Relaxation rate of a birth–death process with stimulated and spontaneous emission

A count n = 0, 1, 2, … rises by one at rate b(n) = 2(n + 1) (stimulated and spontaneous emission) and falls by one at rate d(n) = 0.5n(n − 1) + 2 min(n, 3) (pairwise competition + service). Bound the generator's gap Δ, with no cut-off on n.

Bounds are rounded outwards (lower ones down, upper ones up), and the constant B in Hardy's inequality is rounded up. Percentages come from the printed bounds.

For any observable f, the differences f(n+1) − f(n) decay under a tridiagonal matrix whose row n is −d(n), a(n) = b(n) + d(n+1), −b(n+1). Constants drop out, so its lowest level is Δ. A positive trial vector with successive ratios v(n) gives Chen's Barta-type bound Δ ≥ inf κ(n), κ = a(n) − d(n)/v(n−1) − b(n+1)v(n).
With v = 1, κ = n − 2 for n ≥ 3, and runs 0, 1, 2, 1, 2, 3, …. Its least value is at n = 0, and gives no bound.

From π(n+1)/π(n) = b(n)/d(n+1), the equilibrium π runs 0.241, 0.241, 0.192, 0.128, 0.086, 0.053, 0.031, 0.016, 0.0075, 0.0032, …, with median 2. Hardy's inequality gives Δ ≥ 1/(4B), where B is the largest product of a tail's probability and the resistance Σ1/(πb) between it and the median. From the unrounded π, the largest on each side are 0.2406 × 3.117 for n ≤ 0 and 0.1980 × 1.840 for n ≥ 4. So Δ ≥ 1/(4 × 0.75) ≥ 0.333.

To force κ ≥ x, take p(n) = b(n+1)v(n) from the pivots p(n) = a(n) − x − b(n)d(n)/p(n−1):
n | b | d | a | p at x = 1.44, rounded down | at 1.46, up
0 | 2 | 0 | 4 | 2.56 | 2.54
1 | 4 | 2 | 9 | 4.43 | 4.4
2 | 6 | 5 | 15 | 6.78 | 6.73
3 | 8 | 9 | 20 | 7.94 | 7.85
4 | 10 | 12 | 26 | 9.44 | 9.26
5 | 12 | 16 | 33 | 11.2 | 10.9
6 | 14 | 21 | 41 | 13.3 | 12.6
7 | 16 | 27 | 50 | 16 | 14.3
8 | 18 | 34 | 60 | 20.3 | 15.8
9 | 20 | 42 | 71 | – | 16.4
10 | 22 | 51 | 83 | – | 13.2
11 | 24 | 61 | 96 | – | −16.3
As p(8) ≥ b(9), continue with v = 1. Then κ(9 + j) − 1.44 ≥ j + 5.56 ≥ 0, so Δ ≥ 1.44. The pivot −16.3 shows that a finite block has a level at or below 1.46, so Δ ≤ 1.46.

The same two tests, with x optimized:
pivots kept | tail v | Δ ≥ | Δ ≤ | width over the best upper bound | seconds
2 | 1 | 0.627 | 2.73 | 145% | 0.02
4 | 1 | 1.09 | 1.91 | 57% | 0.02
6 | 1 | 1.33 | 1.60 | 19% | 0.02
9 | 1 | 1.4449 | 1.464 | 1.3% | 0.02
11 | 1 | 1.45024 | 1.4526 | 0.16% | 0.02
13 | 1 | 1.45075 | 1.45096 | 0.014% | 0.02
15 | 1 | 1.45078 | 1.45081 | 0.0021% | 0.02

So 1.45078 ≤ Δ ≤ 1.45081, a width of 0.0021% of the upper bound. Hardy reaches 23% of that bound. The test function n has ⟨b⟩/Var n ≈ 6.05/3.60, about 1.16 times that bound (uncertified).